Raising a lower bound a few operators at a time: 8 electrons in 6 orbitals of methaneselenol with its C–Se bond stretched to 3.40 Å

Methaneselenol (CH₄Se, SMILES C[SeH]), with its C–Se bond stretched from 1.96 to 3.40 Å. Bond lengths in Å: C–H5 1.09. We keep 8 electrons in 6 atom-centred combinations of RHF/def2-SVP orbitals, and freeze the other 36. They are 1 = sp(C→H5), 2 = s(H5), 3 = s(Se), 4 = pz(Se), 5 = p(C→Se), 6 = p(Se→C).

Let a_p and b_p remove an up and a down electron from orbital p, and E_pq = a_p†a_q + b_p†b_q. Then H = Σ h_pq E_pq + ½ Σ (pq|rs) (E_pq E_rs − δ_qr E_ps) is defined by these rounded integrals, with h_pq = h_qp and (pq|rs) = (qp|rs) = (rs|pq). Any others are set to zero. That can drop small repulsion integrals. With that and the rounding, this H is only a model of the active space. Energies are in millihartree.
h11 = −2258, h22 = −1889, h33 = −2814, h44 = −2341, h55 = −2153, h66 = −2380, h12 = −429, h13 = 3, h15 = −92, h16 = 6, h23 = −2, h24 = −1, h25 = 12, h26 = −4, h34 = 7, h35 = −4, h36 = −118, h45 = 2, h46 = 5, h56 = −7
(11|11) = 805, (11|22) = 502, (11|33) = 147, (11|44) = 148, (11|55) = 579, (11|66) = 177, (22|22) = 807, (22|33) = 128, (22|44) = 131, (22|55) = 361, (22|66) = 149, (33|33) = 509, (33|44) = 418, (33|55) = 167, (33|66) = 406, (44|44) = 421, (44|55) = 166, (44|66) = 367, (55|55) = 591, (55|66) = 203, (66|66) = 414
(12|12) = 16, (15|15) = 59, (25|25) = 6, (34|34) = 84, (36|36) = 77, (46|46) = 24, (56|56) = 5
(11|12) = 10, (11|14) = 3, (11|15) = 4, (11|23) = −2, (11|25) = −2, (11|34) = −2, (11|35) = −6, (11|36) = 23, (11|56) = −21, (22|12) = 30, (22|15) = −5, (22|23) = −3, (22|25) = −25, (22|26) = −6, (22|34) = −4, (22|35) = −3, (22|36) = 17, (22|46) = −3, (22|56) = −6, (33|15) = 7, (33|25) = 4, (33|36) = −11, (33|56) = −8, (44|15) = 8, (44|25) = 4, (44|36) = 4, (44|56) = −5, (55|12) = −10, (55|15) = 16, (55|16) = −2, (55|25) = 10, (55|35) = −6, (55|36) = 30, (55|56) = −12, (66|15) = 11, (66|25) = 6, (66|36) = 23
(12|25) = −3, (15|16) = −5, (15|36) = 2, (15|56) = 2, (34|46) = 6, (35|36) = −5, (36|56) = 6

E₀ is the lowest energy of this finite-basis H for 8 electrons with total spin 0. ⟨H⟩ is linear in the moments γ_pq = ⟨E_pq⟩ and Γ(pq|rs) = ⟨E_pq E_rs⟩ − δ_qr γ_ps, the spin-free one- and two-electron reduced density matrices (RDMs). As H is real, we can take the state to be real, with γ_pq = γ_qp and Γ(pq|rs) = Γ(rs|pq) = Γ(qp|sr). Minimizing ⟨H⟩ over all values of the moments that meet a chosen set of necessary conditions is a semidefinite program, and gives a lower bound (the variational 2-RDM method, or bootstrap).

Our operators are the excitations E_pq, the triplet excitations M_pq = √6 b_p†a_q, the singlet pairs S_pq = b_q a_p + b_p a_q, the triplet pairs T_pq = √6 a_q a_p, the hole pairs S† and T†, and c_p = √2 a_p and c†. The square roots only clear fractions. Averaging a state over all directions of its spin leaves γ and Γ unchanged, so we always do so, for trial states too. Then γ and Γ determine the averages of our operators' products. Normal ordering gives
⟨E_pq†E_rs⟩ = δ_pr γ_qs + Γ(qp|rs)
⟨M_pq†M_rs⟩ = 3δ_pr γ_qs − Γ(qp|rs) − 2Γ(qs|rp)
⟨S_pq†S_rs⟩ = Γ(pr|qs) + Γ(ps|qr)
For holes, add 2δ_pq w_rs + 2δ_rs w_pq − δ_ps w_rq − δ_rq w_ps to each Γ(pq|rs), where w = δ − γ.

The N-representability conditions that we impose are:
- Sum rules, two for the number of electrons and one for the total spin: Σ γ_pp = 8, Σ_r Γ(pq|rr) = 7γ_pq and Σ_r Γ(pr|rq) = −2γ_pq.
- Box bounds: 0 ≤ γ_pp ≤ 2, 0 ≤ Γ(pp|qq) ≤ 4, and any other γ is within ±1 and Γ within ±2.
- ⟨A†A⟩ ≥ 0 for each single operator A above.
- The square O†O has ⟨O†O⟩ ≥ 0 for every real combination O of the operators in a chosen basis, so that their moment matrix ⟨A†B⟩ is positive semidefinite. It has a block for each type of operator, and the constant 1 counts as type E. Complete blocks give the P (S, T), Q (S†, T†) and G (E, M) conditions.

This H is small enough to diagonalize, so we do that first. To make a trial state, we take the main kets of the exact lowest state, and optimize and round their amplitudes. This trial state, which we don't normalize, gives an upper bound. In its kets, pq creates the singlet pair a_p†b_q† + a_q†b_p†, and pp creates a_p†b_p†.
ψ = 100|12 33 44 56⟩ + 91|11 33 44 56⟩ + 72|22 33 44 56⟩ + 50|11 33 44 66⟩ + 44|12 33 44 66⟩ + 28|12 33 44 55⟩ + 27|22 33 44 66⟩ + 25|11 33 44 55⟩ + 22|22 33 44 55⟩ − 10|11 26 33 44⟩ + 7|16 22 33 44⟩ + 6|15 26 33 44⟩ − 5|12 35 44 66⟩ − 4|11 35 44 66⟩ − 4|22 35 44 66⟩ − 3|33 44 55 66⟩ + 2|11 33 45 66⟩ − 2|11 36 44 55⟩ − 2|11 44 55 66⟩ + 2|12 33 45 66⟩ − 2|12 36 44 55⟩ − 2|12 44 55 66⟩ − 2|22 36 44 55⟩ − 2|22 44 55 66⟩ − |11 25 33 44⟩ + |22 33 45 66⟩ + |25 33 44 66⟩
Its energy is U ≈ −12132.795, and its correlation energy, counted from the determinant of its most occupied natural orbitals, is 86. The orbitals hold 1.11, 0.89, 2.00, 2.00, 0.94 and 1.06 electrons. By the gap we mean U minus the lower bound, and by a gain or loss a rise or fall of the lower bound. We also solve with complete blocks beforehand, and use that bound and E₀ to judge our progress and decide when to stop.

We start with these operators in the basis:
Complete blocks: S, T†
The bound is then −12800.

At each step we look for single operators or small groups that would rule out the current minimizer, and shortlist them, mainly by cheap estimates that use ψ. We try each candidate by solving again, and keep the one that raises the bound most per operator. Those that we show or work through are picked afterwards: the winner, and a sample that favours large gains and violations. Choices are made before rounding, and ties or very near ties are broken arbitrarily. Gains, losses and computed bounds follow from the rounded gaps, so a very small gain or loss shows as zero. Moments, matrix entries, weights and other diagnostics are each rounded from unrounded values, so they can disagree in the last digits, or show as zero when small. Numbers are computed in floating point unless they are called proved. Proved bounds are rounded outwards, and the windows between them come from the printed numbers, as do percentages. By the minimizer we mean the optimal moments, taken near their analytic centre if they aren't unique.

The dual solution is a certificate: it writes ⟨H⟩ as the bound plus nonnegative terms, such as weighted squares. A term's slack is its value in ψ, so the slacks add up to the gap and show where the bound, or ψ, falls short. In a tight certificate, an operator's square can therefore have a large weight only if the operator nearly annihilates ψ. A certificate's split into squares isn't unique, so squares that we quote in different places can come from different splits. If a square averages to −v at the minimizer, forcing it up to zero should raise the bound by about kv²/2, where k is its stiffness. A new operator often gains more than that, since it allows other squares too. One extra solve gives the stiffness of every square: 1/k = gᵀ(∇²Φ)⁻¹g, where g is the gradient of that average with respect to the independent moments, and Φ = −μ Σ log det is the interior-point solver's barrier, summed over the blocks and scalar inequalities, at the central path's point with μ = gap/200.

Step 1. The gap is 667. We try 13 candidates, and show 8.
Slack in each block or other part of the certificate, leaving out any that rounds to zero: single operators 139, S 478, T† 50.
(a) The minimizer has Γ(12|22) = 0.07 (0.42 in ψ; coefficient 60 in ⟨H⟩, counting every term with this moment), γ22 = 1.01 (0.89 in ψ), Γ(22|22) = 0.03 (0.31 in ψ), γ11 = 1.02, γ12 = 0.98, Γ(11|22) = 0.22 and Γ(12|21) = 0.12. For O = S22† + 0.9 S12†,
⟨O†O⟩ = [4 − 4γ22 + 2Γ(22|22)] + 0.81[2 − γ11 − γ22 + Γ(11|22) + Γ(12|21)] + 1.8[2Γ(12|22) − 2γ12] = 0.02 + 0.25 − 3.28 = −3.01, against 0.01 in ψ.
Adding S12† and S22† would give the enlarged matrix the lowest eigenvalue −1.7, whose eigenvector's square has stiffness 160, which suggests a gain of 231. They gain 120.
(b) The minimizer has Γ(12|22) = 0.07 (0.42 in ψ; coefficient 60 in ⟨H⟩) and Γ(11|12) = 0.15 (0.55 in ψ; coefficient 20 in ⟨H⟩). For A = S12†, B = S22† and C = S11†,
⟨A†A⟩ = 2 − γ11 − γ22 + Γ(11|22) + Γ(12|21) = 0.31
⟨A†B⟩ = −2γ12 + 2Γ(12|22) = −1.82, ⟨B†B⟩ = 4 − 4γ22 + 2Γ(22|22) = 0
⟨A†C⟩ = −2γ12 + 2Γ(11|12) = −1.66, ⟨B†C⟩ = 2Γ(12|12) = 0.12, ⟨C†C⟩ = 4 − 4γ11 + 2Γ(11|11) = 0.20
So O = A + 0.8B + 0.6C has ⟨O†O⟩ = −4.4, against 0.05 in ψ.
Adding S11†, S12† and S22† would give eigenvalue −2.2 and stiffness 100, so we expect 242. They gain 172.
(c) The minimizer has Γ(34|34) = −1.25 (0.00 in ψ; coefficient 84 in ⟨H⟩), γ44 = 1.39 (2.00 in ψ), γ33 = 2.00 and Γ(34|43) = −1.39. For O = E34 + 0.8 E43,
⟨O†O⟩ = [γ44 + Γ(34|43)] + 0.64[γ33 + Γ(34|43)] + 1.6Γ(34|34) = 0.00 + 0.39 − 2.00 = −1.61, against less than 0.01 in ψ.
Adding E34 and E43 would give eigenvalue −1.0 and stiffness 190, so we expect 95. They gain 48.
Gains from other candidates: M33, M34 and M36 → 62; M33 and M36 → 61; M34 and M43 → 48; S12†, S22† and S55† → 147; S33†, S36† and S44† → 112.
We keep S12† and S22†. The operator S12† + 0.9 S22† puts an electron into the bonding combination of sp(C→H5) and s(H5), φ1 + 0.9φ2 (where φ_p is orbital p), which already holds 1.98 electrons. So its square averages to only 0.027 in ψ, against 1.2 for S12† alone. The new certificate has S12† in the square of S22† + 0.95 S12†, with weight 66, and its cross terms with S12† supply −251 of the coefficient −858 of γ12 in ⟨H⟩.

Step 2. The gap is 547. We try 25 candidates, and show 12.
Terms with most slack, taking at most one from each block: the square of S33 + 0.96 S44 + 0.51 S66 − 0.18 S36 + … with weight 27 has 205.
(a) The minimizer has Γ(33|36) = 1.13 (0.04 in ψ; coefficient −22 in ⟨H⟩), γ33 = 2.00, Γ(33|33) = 2.00, Γ(33|66) = 2.65 and Γ(36|63) = −1.33. For O = M33 + 0.7 M63,
⟨O†O⟩ = [3γ33 − 3Γ(33|33)] + 0.49[3γ33 − 2Γ(33|66) − Γ(36|63)] − 4.2Γ(33|36) = 0.00 + 0.99 − 4.75 = −3.76, against 1.2 in ψ.
Adding M33 and M63 would give eigenvalue −2.5 and stiffness 48, so we expect 150. They gain 57.
(b) The minimizer has Γ(34|34) = −1.31 (0.00 in ψ; coefficient 84 in ⟨H⟩), Γ(44|44) = 0.86 (2.00 in ψ) and γ44 = 1.43. For O = S33† + S44†,
⟨O†O⟩ = [4 − 4γ33 + 2Γ(33|33)] + [4 − 4γ44 + 2Γ(44|44)] + 4Γ(34|34) = 0.00 + 0.00 − 5.24 = −5.24, against less than 0.01 in ψ.
Adding S33† and S44† would give eigenvalue −2.6 and stiffness 72, so we expect 243. They gain 68, and separately they gain 0 and 0.
(c) The minimizer has Γ(11|11) = 0.15 (0.53 in ψ), Γ(11|12) = 0.28 (0.55 in ψ; coefficient 20 in ⟨H⟩), γ11 = 1.07, γ12 = 0.92, γ22 = 0.94, Γ(11|22) = 0.55 and Γ(12|21) = 0.50. For O = S11† + 0.7 S12†,
⟨O†O⟩ = [4 − 4γ11 + 2Γ(11|11)] + 0.49[2 − γ11 − γ22 + Γ(11|22) + Γ(12|21)] + 1.4[2Γ(11|12) − 2γ12] = 0.02 + 0.51 − 1.79 = −1.26, against less than 0.01 in ψ.
Adding S11† would give eigenvalue −0.89 and stiffness 170, so we expect 67. It gains 52.
Gains from other candidates: E34 and E43 → 59; M33, M34 and M36 → 62; S23† → 0; S25† → 43; S33† → 0; S33†, S36† and S44† → 138; S35† → 0; S36† → 0; S55† → 27.
We keep S11†, which puts a singlet pair into sp(C→H5). The operator S11† + 0.9 S12† puts an electron into the bonding combination of sp(C→H5) and s(H5), φ1 + 0.9φ2, which already holds 1.98 electrons. So its square averages to only 0.035 in ψ, against 0.62 for S11† alone. The new certificate has S11† in the square of S11† + 0.4 S12† − 0.34 S22†, with weight 88, and its cross terms with S11† supply −142 of the coefficient −858 of γ12 in ⟨H⟩.

Step 3. The gap is 495. We try 24 candidates.
The off-diagonal moments that lower the minimizer's energy most, relative to ψ, are Γ(34|34) = −1.45 (0.00 in ψ; coefficient 84 in ⟨H⟩), Γ(36|36) = −1.17 (−0.01 in ψ; coefficient 77 in ⟨H⟩), Γ(36|55) = −0.62 (0.03 in ψ; coefficient 60 in ⟨H⟩) and Γ(36|66) = −0.67 (0.04 in ψ; coefficient 46 in ⟨H⟩).
As a check, we then solve for each operator not yet in block S†, with these gains: S13† → 0; S14† → 0; S15† → 26; S16† → 10; S23† → 0; S24† → 0; S25† → 38; S26† → 9; S33† → 1; S34† → 0; S35† → 0; S36† → 0; S44† → 0; S45† → 0; S46† → 0; S55† → 22; S56† → 2; S66† → 1.
The best of these is also the best of our candidates. We keep S25†, which puts a singlet pair into s(H5) and p(C→Se).

Step 4. The gap is 457. We try 23 candidates, and show 10.
Slack by part: single operators 41, S 357, S† 5, T† 54.
(a) The minimizer has γ55 = 1.12 (0.94 in ψ) and Γ(11|55) = 0.80 (1.02 in ψ). For A = S15† and B = S25†,
⟨A†A⟩ = 2 − γ11 − γ55 + Γ(11|55) + Γ(15|51) = 0
⟨A†B⟩ = −γ12 + Γ(12|55) + Γ(15|52) = −0.57, ⟨B†B⟩ = 2 − γ22 − γ55 + Γ(22|55) + Γ(25|52) = 0.62
So O = A + 0.6B has ⟨O†O⟩ = −0.46, against 0.037 in ψ.
Adding S15† would give eigenvalue −0.45 and stiffness 190, so we expect 19. It gains 37.
(b) The minimizer has Γ(33|36) = 1.15 (0.04 in ψ; coefficient −22 in ⟨H⟩), γ33 = 2.00, γ36 = −0.03, γ66 = 1.36, Γ(33|33) = 2.00, Γ(33|66) = 2.72 and Γ(36|63) = −1.36. For O = M33 + M36,
⟨O†O⟩ = [3γ33 − 3Γ(33|33)] + [3γ66 − 2Γ(33|66) − Γ(36|63)] + 2[3γ36 − 3Γ(33|36)] = 0.00 + 0.00 − 7.08 = −7.08, against 0.02 in ψ.
Adding M33 and M36 would give eigenvalue −3.5 and stiffness 30, so we expect 184. They gain 63.
(c) The minimizer has Γ(14|24) = 0.77 (0.00 in ψ; coefficient 0 in ⟨H⟩) and Γ(44|44) = 1.04 (2.00 in ψ). For A = S44†, B = S11† and C = S12†,
⟨A†A⟩ = 4 − 4γ44 + 2Γ(44|44) = 0
⟨A†B⟩ = 2Γ(14|14) = 1.25, ⟨B†B⟩ = 4 − 4γ11 + 2Γ(11|11) = 0.50
⟨A†C⟩ = 2Γ(14|24) = 1.54, ⟨B†C⟩ = −2γ12 + 2Γ(11|12) = −0.81, ⟨C†C⟩ = 2 − γ11 − γ22 + Γ(11|22) + Γ(12|21) = 1.34
So O = A − 0.7B − 0.7C has ⟨O†O⟩ = −3.8, against 0.04 in ψ.
Adding S44† would give eigenvalue −2.2 and stiffness 2.8, so we expect 7. It gains 2.
Gains from other candidates: E34, E36 and E43 → 67; E34 and E43 → 66; M33 and M63 → 59; S33† → 2; S34† → 1; S55† → 13; S66† → 2.
We keep S15†, which puts a singlet pair into sp(C→H5) and p(C→Se). The operator S15† + 0.9 S25† puts an electron into the bonding combination of sp(C→H5) and s(H5), φ1 + 0.9φ2, which already holds 1.98 electrons. So its square averages to only 0.020 in ψ, against 0.42 for S15† alone. The new certificate has S15† in the square of S15† + 0.56 S25† − 0.17 S22† + 0.13 S11† + …, with weight 101, and its cross terms with S15† supply −54 of the coefficient −184 of γ15 in ⟨H⟩.

Step 5. The gap is 420. We try 22 candidates, and show 11.
(a) The minimizer has Γ(33|36) = 1.16 (0.04 in ψ; coefficient −22 in ⟨H⟩), γ33 = 2.00, γ36 = −0.03, γ66 = 1.37, Γ(33|33) = 2.00, Γ(33|66) = 2.74 and Γ(36|63) = −1.37. For O = M33 + M36,
⟨O†O⟩ = [3γ33 − 3Γ(33|33)] + [3γ66 − 2Γ(33|66) − Γ(36|63)] + 2[3γ36 − 3Γ(33|36)] = 0.00 + 0.00 − 7.14 = −7.14, against 0.02 in ψ.
Adding M33 and M36 would give eigenvalue −3.6 and stiffness 32, so we expect 207. They gain 68.
(b) The minimizer has Γ(14|24) = 0.78 (0.00 in ψ; coefficient 0 in ⟨H⟩) and Γ(14|14) = 0.70 (0.00 in ψ; coefficient 0 in ⟨H⟩). For A = S44†, B = S11† and C = S12†,
⟨A†A⟩ = 4 − 4γ44 + 2Γ(44|44) = 0
⟨A†B⟩ = 2Γ(14|14) = 1.40, ⟨B†B⟩ = 4 − 4γ11 + 2Γ(11|11) = 0.51
⟨A†C⟩ = 2Γ(14|24) = 1.56, ⟨B†C⟩ = −2γ12 + 2Γ(11|12) = −0.78, ⟨C†C⟩ = 2 − γ11 − γ22 + Γ(11|22) + Γ(12|21) = 1.24
So O = A − 0.7B − 0.7C has ⟨O†O⟩ = −4.1, against 0.04 in ψ.
Adding S44† would give eigenvalue −2.3 and stiffness 2.4, so we expect 6. It gains 1.
(c) The minimizer has Γ(34|34) = −1.56 (0.00 in ψ; coefficient 84 in ⟨H⟩), γ44 = 1.61 and Γ(34|43) = −1.61. For O = E34 + 0.9 E43,
⟨O†O⟩ = [γ44 + Γ(34|43)] + 0.81[γ33 + Γ(34|43)] + 1.8Γ(34|34) = 0.00 + 0.32 − 2.81 = −2.49, against less than 0.01 in ψ.
Adding E34 and E43 would give eigenvalue −1.4 and stiffness 190, so we expect 186. They gain 78.
Gains from other candidates: E43, E46 and E64 → 34; M34 and M43 → 78; S14† → 0; S26† → 1; S33† → 1; S35† → 2; S36† → 1; S56† → 1.
We keep E34 and E43. Since E34 puts an electron into the nearly full s(Se), it nearly annihilates ψ, and its square averages to only 0.0030 there. The new certificate has E34 in the square of E34 + 0.11 E43, with weight 332, and its cross terms with E34 supply 70 of the coefficient 84 of Γ(34|34) in ⟨H⟩.

Step 6. The gap is 342. We try 31 candidates, and show 6.
Slack by part: single operators 27, E 1, S 219, S† 8, T† 87.
Off the diagonal, the energy is lowered most by Γ(36|36) = −1.82 (−0.01 in ψ; coefficient 77 in ⟨H⟩), Γ(36|63) = −1.83 (−1.06 in ψ; coefficient 77 in ⟨H⟩) and Γ(36|66) = −1.20 (0.04 in ψ; coefficient 46 in ⟨H⟩).
add | lowest eigenvector of the enlarged matrix | eigenvalue −v | eigenvector's square in ψ | k | kv²/2 | gain
E36, E63 | 0.7 E36 + 0.6 E63 + 0.3 E34 + 0.2 E43 | −2.2 | 0.39 | 11 | 27 | 114
M33, M36 | 0.7 M33 + 0.7 M36 | −4.1 | 0.01 | 37 | 311 | 72
M33, M63, M66 | 0.7 M63 + 0.6 M33 − 0.4 M66 | −4.9 | 1.8 | 16 | 192 | 66
M36, M63 | 0.7 M36 − 0.7 M63 | −5.2 | 1.3 | 23 | 311 | 114
S33† | 0.7 S33† + 0.5 S12† + 0.4 S11† + 0.3 S22† + … | −2.8 | 0.01 | 1.5 | 6 | 4
S55† | 0.7 S55† + 0.4 S12† + 0.4 S11† + 0.3 S15† + … | −0.72 | 0.19 | 59 | 15 | 11
We keep E36 and E63. The new certificate has E63 in the square of E36 + 0.2 E63 + …, with weight 220.

Step 7. The gap is 227.7. We try 30 candidates, and show 10.
Slack by part: single operators 25, E 9, S 131, S† 8, T† 55.
Terms with most slack: the square of S36 + 0.57 S66 − 0.52 S33 + 0.5 S56 + … with weight 14 has 61; the square of T26† − 0.86 T15† − 0.23 T13† + 0.21 T25† + … with weight 28 has 37; the square of S55† with weight 42 has 17.
(a) The minimizer has Γ(23|53) = −0.66 (0.00 in ψ; coefficient 0 in ⟨H⟩) and Γ(13|53) = −0.51 (0.00 in ψ; coefficient 0 in ⟨H⟩). For A = S33†, B = S15† and C = S25†,
⟨A†A⟩ = 4 − 4γ33 + 2Γ(33|33) = 0
⟨A†B⟩ = 2Γ(13|53) = −1.02, ⟨B†B⟩ = 2 − γ11 − γ55 + Γ(11|55) + Γ(15|51) = 0.24
⟨A†C⟩ = 2Γ(23|53) = −1.32, ⟨B†C⟩ = −γ12 + Γ(12|55) + Γ(15|52) = −0.41, ⟨C†C⟩ = 2 − γ22 − γ55 + Γ(22|55) + Γ(25|52) = 0.71
So O = A + 0.7B + 0.7C has ⟨O†O⟩ = −3.2, against 0.02 in ψ.
Adding S33† would give eigenvalue −2.0 and stiffness 1.1, so we expect 2.2. It gains 0.4.
(b) The minimizer has Γ(13|63) = −0.76 (0.00 in ψ; coefficient 0 in ⟨H⟩), γ11 = 1.11, γ33 = 1.97, Γ(13|31) = −1.11 and Γ(36|63) = −1.30. For O = E31 + 0.7 E63,
⟨O†O⟩ = [γ11 + Γ(13|31)] + 0.49[γ33 + Γ(36|63)] + 1.4Γ(13|63) = 0.00 + 0.33 − 1.06 = −0.73, against 0.46 in ψ.
Adding E31 would give eigenvalue −0.74 and stiffness 6.5, so we expect 1.8. It gains 0.2.
(c) The minimizer has Γ(36|55) = −0.65 (0.03 in ψ; coefficient 60 in ⟨H⟩) and Γ(33|36) = 1.05 (0.04 in ψ; coefficient −22 in ⟨H⟩). For A = E36, B = E55 and C = E33,
⟨A†A⟩ = γ66 + Γ(36|63) = 0.03
⟨A†B⟩ = Γ(36|55) = −0.65, ⟨B†B⟩ = γ55 + Γ(55|55) = 1.11
⟨A†C⟩ = γ36 + Γ(33|36) = 1.02, ⟨B†C⟩ = Γ(33|55) = 2.05, ⟨C†C⟩ = γ33 + Γ(33|33) = 3.92
So O = A + 0.8B − 0.5C has ⟨O†O⟩ = −2.0, against 0.13 in ψ.
Adding E33 and E55 would give eigenvalue −1.6 and stiffness 28, so we expect 36. They gain 49.8, and separately they gain 22.8 and 11.7.
Gains from other candidates: E33 → 22.8; E33, E55 and E65 → 64.6; E55 → 11.7; M33 and M36 → 34.9; S44† → 1.1; S55† → 7.7; S56† → 2.8.
We keep E33 and E55. The new certificate has E33 in the square of E36 + 0.21 E63 − 0.11 E33 + 0.1 E55 + …, with weight 182, and its cross terms with E33 supply −38 of the coefficient −236 of γ36 in ⟨H⟩.

Step 8. The gap is 177.9. We try 29 candidates, and show 9.
(a) The minimizer has Γ(14|24) = −0.75 (0.00 in ψ; coefficient 0 in ⟨H⟩) and Γ(14|14) = −0.67 (0.00 in ψ; coefficient 0 in ⟨H⟩). For A = S44†, B = S11† and C = S12†,
⟨A†A⟩ = 4 − 4γ44 + 2Γ(44|44) = 0
⟨A†B⟩ = 2Γ(14|14) = −1.35, ⟨B†B⟩ = 4 − 4γ11 + 2Γ(11|11) = 0.51
⟨A†C⟩ = 2Γ(14|24) = −1.51, ⟨B†C⟩ = −2γ12 + 2Γ(11|12) = −0.77, ⟨C†C⟩ = 2 − γ11 − γ22 + Γ(11|22) + Γ(12|21) = 1.18
So O = A + 0.7B + 0.7C has ⟨O†O⟩ = −3.9, against 0.04 in ψ.
Adding S44† would give eigenvalue −2.2 and stiffness 0.92, so we expect 2.2. It gains 0.9.
(b) The minimizer has Γ(35|36) = 1.13 (0.02 in ψ; coefficient −10 in ⟨H⟩), γ33 = 1.97, γ55 = 1.06, Γ(33|55) = 2.09, Γ(33|66) = 2.76, Γ(35|53) = −1.00 and Γ(36|63) = −1.38. For O = M35 + 0.8 M63,
⟨O†O⟩ = [3γ55 − 2Γ(33|55) − Γ(35|53)] + 0.64[3γ33 − 2Γ(33|66) − Γ(36|63)] − 4.8Γ(35|36) = 0.00 + 1.13 − 5.42 = −4.29, against 1.7 in ψ.
Adding M35 and M63 would give eigenvalue −2.6 and stiffness 4.1, so we expect 14. They gain 7.6.
(c) The minimizer has Γ(11|36) = −0.54 (0.04 in ψ; coefficient 46 in ⟨H⟩) and Γ(36|63) = −1.38 (−1.06 in ψ; coefficient 77 in ⟨H⟩). For A = E36, B = E11 and C = E33,
⟨A†A⟩ = γ66 + Γ(36|63) = 0.03
⟨A†B⟩ = Γ(11|36) = −0.54, ⟨B†B⟩ = γ11 + Γ(11|11) = 1.56
⟨A†C⟩ = γ36 + Γ(33|36) = 0.15, ⟨B†C⟩ = Γ(11|33) = 2.17, ⟨C†C⟩ = γ33 + Γ(33|33) = 3.91
So O = A + 0.7B − 0.4C has ⟨O†O⟩ = −0.67, against 0.20 in ψ.
Adding E11 would give eigenvalue −0.71 and stiffness 34, so we expect 8.6. It gains 19.1.
Gains from other candidates: E21 → 3.0; E64 → 4.2; E65 → 14.8; E66 → 5.2; S55† → 10.1; S66† → 1.6.
We keep E11, which counts the electrons in sp(C→H5). The new certificate has E11 in the square of E55 − 0.85 E33 + 0.58 E11 + 0.12 E36 + 0.03 E63 + …, with weight 85, and its cross terms with E11 supply 15 of the coefficient 46 of Γ(11|36) in ⟨H⟩.

Step 9. The gap is 158.8. We try 29 candidates, and show 9.
Slack by part: single operators 13, E 33, S 81, S† 3, T† 29.
Terms with most slack: the square of S66 + 0.83 S36 + 0.71 S55 + 0.5 S44 + … with weight 7.2 has 29; the square of T26† − 0.57 T15† + 0.56 T23† + 0.5 T25† + … with weight 17 has 24; the square of E55 − 0.85 E33 + 0.56 E11 + 0.36 E36 + … with weight 84 has 23.
(a) The minimizer has Γ(36|56) = −0.62 (0.01 in ψ; coefficient 12 in ⟨H⟩) and Γ(56|65) = 0.06 (0.86 in ψ; coefficient 5 in ⟨H⟩). For A = E36, B = E65 and C = E33,
⟨A†A⟩ = γ66 + Γ(36|63) = 0.06
⟨A†B⟩ = Γ(36|56) = −0.62, ⟨B†B⟩ = γ55 + Γ(56|65) = 1.12
⟨A†C⟩ = γ36 + Γ(33|36) = 0.10, ⟨B†C⟩ = Γ(33|56) = 1.59, ⟨C†C⟩ = γ33 + Γ(33|33) = 3.83
So O = A + 0.7B − 0.3C has ⟨O†O⟩ = −0.64, against 0.67 in ψ.
Adding E65 would give eigenvalue −0.60 and stiffness 91, so we expect 16. It gains 17.6.
(b) The minimizer has Γ(11|13) = 0.32 (0.00 in ψ; coefficient 0 in ⟨H⟩) and Γ(11|23) = 0.37 (0.00 in ψ; coefficient −4 in ⟨H⟩). For A = S13†, B = S11† and C = S12†,
⟨A†A⟩ = 2 − γ11 − γ33 + Γ(11|33) + Γ(13|31) = 0.08
⟨A†B⟩ = −2γ13 + 2Γ(11|13) = 0.69, ⟨B†B⟩ = 4 − 4γ11 + 2Γ(11|11) = 0.57
⟨A†C⟩ = −γ23 + Γ(11|23) + Γ(12|31) = 0.67, ⟨B†C⟩ = −2γ12 + 2Γ(11|12) = −0.81, ⟨C†C⟩ = 2 − γ11 − γ22 + Γ(11|22) + Γ(12|21) = 1.16
So O = A − 0.8B − 0.6C has ⟨O†O⟩ = −1.8, against less than 0.01 in ψ.
Adding S13† would give eigenvalue −1.1 and stiffness 3.9, so we expect 2.4. It gains 1.7.
Gains from other candidates: E23 → 2.8; E35 → 8.1; E56, E65 and E66 → 49.5; E64 → 2.3; M36 and M65 → 4.9; S16† → 6.4; S55† → 12.1.
We keep E65, which moves an electron from p(C→Se) to p(Se→C). The new certificate has E65 in the square of E55 − 0.9 E33 + 0.52 E11 + 0.16 E65 + 0.12 E63 + …, with weight 82, and its cross terms with E65 supply 3.2 of the coefficient 12 of Γ(36|65) in ⟨H⟩.

Step 10. The gap is 141.2. We try 30 candidates.
Off the diagonal, the energy is lowered most by Γ(46|46) = −0.75 (0.00 in ψ; coefficient 24 in ⟨H⟩), Γ(36|66) = −0.34 (0.04 in ψ; coefficient 46 in ⟨H⟩), Γ(15|15) = −0.26 (0.00 in ψ; coefficient 59 in ⟨H⟩) and Γ(36|63) = −1.26 (−1.06 in ψ; coefficient 77 in ⟨H⟩).
As a check, we then solve for each operator not yet in block E, with these gains: the constant → 14.1; E12 → 12.2; E13 → 2.7; E14 → 0.0; E15 → 5.7; E16 → 1.9; E21 → 4.1; E22 → 14.3; E23 → 1.9; E24 → 0.1; E25 → 3.4; E26 → 1.6; E31 → 5.4; E32 → 4.5; E35 → 9.2; E41 → 0.2; E42 → 0.1; E44 → 10.5; E45 → 0.3; E46 → 0.5; E51 → 6.6; E52 → 4.9; E53 → 10.4; E54 → 0.2; E56 → 8.5; E61 → 2.4; E62 → 1.8; E64 → 1.1; E66 → 4.1.
And for each not yet in block S†: S13† → 2.9; S14† → 0.5; S16† → 7.1; S23† → 1.3; S24† → 0.5; S26† → 3.8; S33† → 2.8; S34† → 0.1; S35† → 0.7; S36† → 0.3; S44† → 0.4; S45† → 0.2; S46† → 0.0; S55† → 17.2; S56† → 8.1; S66† → 0.5.
The best of these is also the best of our candidates. We keep S55†, which puts a singlet pair into p(C→Se).

Step 11. The gap is 124.0. We try 32 candidates, and show 13.
(a) The minimizer has Γ(56|65) = 0.17 (0.86 in ψ; coefficient 5 in ⟨H⟩), γ55 = 1.041 (0.94 in ψ), γ56 = 0.68, Γ(55|55) = 0.09 and Γ(55|56) = 0.26. For O = E55 + 0.5 E65 − 1.3,
⟨O†O⟩ = [γ55 + Γ(55|55)] + 0.25[γ55 + Γ(56|65)] + 1.69 + Γ(55|56) − 2.6γ55 − 1.3γ56 = 1.13 + 0.30 + 1.69 + 0.26 − 2.71 − 0.88 = −0.21, against 0.12 in ψ.
Adding the constant would give eigenvalue −0.11 and stiffness 240, so we expect 1.5. It gains 15.5.
(b) The minimizer has Γ(36|44) = 0.71 (0.08 in ψ; coefficient 8 in ⟨H⟩) and Γ(44|44) = 1.27 (2.00 in ψ). For A = E44, B = E65, C = E55 and D = E63,
⟨A†A⟩ = γ44 + Γ(44|44) = 2.91
⟨A†B⟩ = Γ(44|56) = 1.61, ⟨B†B⟩ = γ55 + Γ(56|65) = 1.22
⟨A†C⟩ = Γ(44|55) = 1.72, ⟨B†C⟩ = Γ(55|56) = 0.26, ⟨C†C⟩ = γ55 + Γ(55|55) = 1.13
⟨A†D⟩ = Γ(36|44) = 0.71, ⟨B†D⟩ = γ35 + Γ(36|65) = −0.36, ⟨C†D⟩ = Γ(36|55) = 0.07, ⟨D†D⟩ = γ33 + Γ(36|63) = 0.61
So O = A − 0.9B − 0.8C − 0.8D has ⟨O†O⟩ = −1.8, against 1.6 in ψ.
Adding E44 would give eigenvalue −1.1 and stiffness 6.5, so we expect 3.9. It gains 12.1.
Gains from other candidates: E15 → 2.0; E22 → 13.9; E32 → 2.8; E35 → 9.3; E51 → 2.1; E53 → 10.3; M35 and M63 → 5.6; S14† → 1.5; S16† → 8.4; S33† and S56† → 17.1; S56† → 9.2.
We keep the constant.

Step 12. The gap is 108.5. We try 29 candidates, and show 13.
Terms with most slack: the square of S66 + 0.62 S36 + 0.61 S56 + 0.52 S44 + … with weight 8.7 has 29; the square of E55 + 0.4 E11 + 0.18 E65 − 1.39 + … with weight 149 has 16.
(a) The minimizer has Γ(11|55) = 0.92 (1.02 in ψ) and γ55 = 1.02 (0.94 in ψ). For A = E55, B = E11, C = E56 and D = 1,
⟨A†A⟩ = γ55 + Γ(55|55) = 1.16
⟨A†B⟩ = Γ(11|55) = 0.92, ⟨B†B⟩ = γ11 + Γ(11|11) = 1.57
⟨A†C⟩ = γ56 + Γ(55|56) = 0.93, ⟨B†C⟩ = Γ(11|56) = 0.97, ⟨C†C⟩ = γ66 + Γ(56|65) = 1.63
⟨A†D⟩ = γ55 = 1.017, ⟨B†D⟩ = γ11 = 1.098, ⟨C†D⟩ = γ56 = 0.60, ⟨D†D⟩ = 1
So O = A + 0.6B − 0.4C − 1.3D has ⟨O†O⟩ = −0.16, against 0.26 in ψ.
Adding E56 would give eigenvalue −0.13 and stiffness 210, so we expect 1.8. It gains 13.9.
(b) The minimizer has Γ(35|35) = 0.45 (−0.01 in ψ; coefficient 0 in ⟨H⟩), γ33 = 1.96, γ55 = 1.02, Γ(33|33) = 1.92 and Γ(55|55) = 0.14. For O = S33† − 0.9 S55†,
⟨O†O⟩ = [4 − 4γ33 + 2Γ(33|33)] + 0.81[4 − 4γ55 + 2Γ(55|55)] − 3.6Γ(35|35) = 0.00 + 0.16 − 1.62 = −1.46, against 0.35 in ψ.
Adding S33† would give eigenvalue −1.5 and stiffness 2.1, so we expect 2.4. It gains 6.7.
Gains from other candidates: E12 → 10.5; E21 → 10.4; E32 → 2.5; E35 → 10.5; E45 → 2.2; E53 → 8.5; E66 → 2.5; M35 and M63 → 7.8; S14† → 1.2; S33† and S56† → 10.3; S44† → 1.0.
We keep E56, which moves an electron from p(Se→C) to p(C→Se).

Step 13. The gap is 94.6. We try 31 candidates, and show 9.
Slack by part: single operators 4, E 21, S 62, S† 3, T† 5.
Off the diagonal, the energy is lowered most by Γ(46|46) = −0.90 (0.00 in ψ; coefficient 24 in ⟨H⟩), Γ(36|63) = −1.34 (−1.06 in ψ; coefficient 77 in ⟨H⟩) and Γ(36|66) = −0.39 (0.04 in ψ; coefficient 46 in ⟨H⟩).
add | eigenvector | −v | in ψ | k | kv²/2 | gain
E21 | 0.5 E11 − 0.5 E34 + 0.5 E21 − 0.3 E65 + … | −0.24 | 0.17 | 120 | 3.5 | 9.4
E22 | 0.5 E34 − 0.5 E22 − 0.4 E11 + 0.4 E43 + … | −0.27 | 0.056 | 45 | 1.6 | 8.3
E35 | 0.8 E35 − 0.6 E63 − 0.1 E36 − 0.09 E11 + … | −0.90 | 0.32 | 64 | 26 | 13.5
E53 | 0.8 E36 − 0.6 E53 + 0.2 E43 − 0.1 E33 + … | −0.78 | 0.25 | 76 | 23 | 11.6
E66 | 0.6 E66 + 0.4 E36 + 0.4 E56 − 0.3 E33 + … | −0.74 | 0.33 | 43 | 12 | 8.6
M13, M23, M34 | 0.7 M34 − 0.5 M13 − 0.5 M23 | −3.0 | 0.03 | 0.27 | 1.2 | 0.9
M35, M63 | 0.8 M35 + 0.6 M63 | −2.6 | 1.0 | 8.7 | 29 | 8.6
S14† | 0.7 S14† + 0.5 S12† + 0.3 S11† + 0.3 S22† + … | −1.2 | <0.01 | 2.9 | 2.1 | 1.7
S16† | 0.6 S16† − 0.6 S25† − 0.4 S15† + 0.2 S12† + … | −0.39 | 0.11 | 46 | 3.5 | 5.9
We keep E35, which moves an electron from p(C→Se) to s(Se). Since E35 puts an electron into the nearly full s(Se), it nearly annihilates ψ, and its square averages to only 0.0052 there. The new certificate has E35 in the square of E36 − 0.9 E35 + 0.36 E63 + 0.83 + …, with weight 15, and its cross terms with E35 supply all of the coefficient −10 of Γ(35|36) in ⟨H⟩.

Step 14. The gap is 81.1. We try 30 candidates, and show 9.
Terms with most slack: the square of S66 + 0.68 S44 + 0.49 S36 + 0.13 S16 + … with weight 8.6 has 24; the square of E55 + 0.39 E11 + 0.33 E36 − 1.38 + … with weight 152 has 11.
add | eigenvector | −v | in ψ | k | kv²/2 | gain
E21 | 0.6 E11 + 0.5 E21 − 0.4 E65 − 0.4 E34 + … | −0.30 | 0.24 | 140 | 6.3 | 11.3
E22 | 0.5 E22 − 0.5 E34 + 0.4 E11 − 0.3 E43 + … | −0.30 | 0.085 | 47 | 2.1 | 9.6
E44 | 0.6 E44 − 0.4 E36 + 0.3 E34 − 0.3 E65 + … | −0.59 | 0.22 | 28 | 4.9 | 4.5
E66 | 0.6 E66 + 0.4 E36 + 0.4 E56 − 0.3 E11 + … | −0.65 | 0.36 | 49 | 10 | 7.0
M46, M64 | 0.8 M46 − 0.7 M64 | −1.4 | 1.2 | 8.6 | 8.4 | 3.7
S13† | 0.7 S13† − 0.5 S12† − 0.4 S11† − 0.3 S22† + … | −1.0 | 0.01 | 2.7 | 1.4 | 0.9
S14† | 0.7 S14† + 0.5 S12† + 0.3 S11† + 0.3 S22† + … | −1.2 | 0.01 | 3.3 | 2.4 | 1.5
S33† | 0.7 S33† + 0.5 S12† + 0.4 S11† + 0.3 S22† + … | −1.4 | 0.01 | 0.28 | 0.3 | 0.1
S44†, S66† | 0.7 S44† + 0.7 S66† − 0.1 S15† − 0.1 S25† + … | −1.9 | 0.06 | 11 | 20 | 12.1
We keep E21, which moves an electron from sp(C→H5) to s(H5).

In tables, O combines the new operators, and perhaps some already in the basis, so that its square has a negative average at the minimizer.

Steps 15 to 26, showing only what we keep:
step | gap | add | O | ⟨O†O⟩ | in ψ | gain
15 | 69.8 | E22 | E36 + 0.7 E11 + 0.7 E22 − 0.7 E33 + 0.1 E63 | −0.093 | 0.022 | 6.1
16 | 63.7 | E46, E64 | E46 + 0.8 E64 + 0.5 E55 | −1.2 | 0.82 | 17.4
17 | 46.3 | E12 | E22 + 0.9 E12 − 0.7 E11 − 0.6 E55 − 0.4 E21 | −0.092 | 0.041 | 5.8
18 | 40.5 | E44 | E55 + 0.9 E36 − 0.8 E44 + 0.5 E65 | −0.28 | 0.19 | 5.8
19 | 34.7 | E15 | E36 + 0.8 E15 − 0.8 E34 | −0.44 | 0.25 | 4.8
20 | 29.90 | S16† | S25† + 0.8 S15† − 0.8 S16† | −0.30 | 0.19 | 1.90
21 | 28.00 | S56† | S11† + 0.8 S12† − 0.5 S56† | −0.66 | 0.41 | 1.86
22 | 26.14 | S66† | S66† + 0.6 S16† + 0.4 S56† | −0.87 | 0.21 | 3.05
23 | 23.09 | S33† | S33† + 0.7 S15† + 0.7 S25† | −1.4 | 0.02 | 5.33
24 | 17.76 | S44† | S44† + 0.6 S56† | −1.5 | 0.62 | 5.06
25 | 12.70 | S13† | S13† − 0.8 S11† − 0.6 S12† | −2.0 | <0.01 | 2.73
26 | 9.97 | S14† | S14† + 0.8 S11† + 0.7 S12† | −3.2 | 0.02 | 2.65

With 31 operators added, the bound is −12140.12 and the gap is 7.32. We stop here to keep the program small.

To judge what completing one block would gain, we can add up kv²/2 over the negative eigenvectors that it would have at the last minimizer:
block | lowest eigenvalue | Σ kv²/2 | gain
E | −1.0 | 0.28 | 3.26
M | −3.2 | 0.37 | 3.52
S† | −1.6 | 0.23 | 2.90
T | 0.0002 | 0 | 0.00
Completing every block, which gives all of P, Q and G, would leave a gap of 2.284. Adding the T1 and T2 conditions as well, ⟨O†O + OO†⟩ ≥ 0 for every cubic O, would leave 0.366.

To see which of the first 18 choices still matter, we take each out of the final basis in turn:
operators | gain when added | loss if removed now
S12†, S22† | 120 | 12.84
S11† | 52 | 3.87
S25† | 38 | 10.48
S15† | 37 | 11.61
E34, E43 | 78 | 12.99
E36, E63 | 114 | 47.1
E33, E55 | 49.8 | 71.6
E11 | 19.1 | 2.63
E65 | 17.6 | 2.87
S55† | 17.2 | 7.29
1 | 15.5 | 5.41
E56 | 13.9 | 3.45
E35 | 13.5 | 0.71
E21 | 11.3 | 4.63
E22 | 6.1 | 1.74
E46, E64 | 17.4 | 12.59
E12 | 5.8 | 7.61
E44 | 5.8 | 0.81

The sum-of-squares certificate for the conditions that we chose, rounded to rational numbers and verified in exact arithmetic, proves E₀ ≥ −12140.12. These are some of its main squares:
weight | operator | slack
277 | E11 + 0.46 E55 − 0.4 E12 − 2.13 + … | 0.3
229 | E22 + 0.43 E12 − 0.39 E21 − 1.97 + … | 0.3
76 | S12† + 0.69 S22† + 0.53 S11† − 0.1 S25† + … | 0.5
75 | S15† + 0.77 S25† + 0.09 S11† + 0.09 S55† + … | 1.2
71 | S15 − 0.87 S25 + 0.1 S22 − 0.04 S16 + … | 1.2
57 | S12 − 0.8 S22 − 0.48 S11 − 0.12 S55 + … | 0.2
The operator E11 − 1.1 E12 takes an electron from the antibonding combination of sp(C→H5) and s(H5), φ1 − 1.1φ2, which holds only 0.02 electrons. So its square averages to only 0.058 in ψ, against 1.6 for E11 alone.

With the trial state, we have proved −12140.12 ≤ E₀ ≤ −12132.79, a window of 7.33, or 8.5% of ψ's correlation energy. Our earlier diagonalization gave E₀ ≈ −12133.16, so the lower bound is off by 6.96 and the upper by 0.37.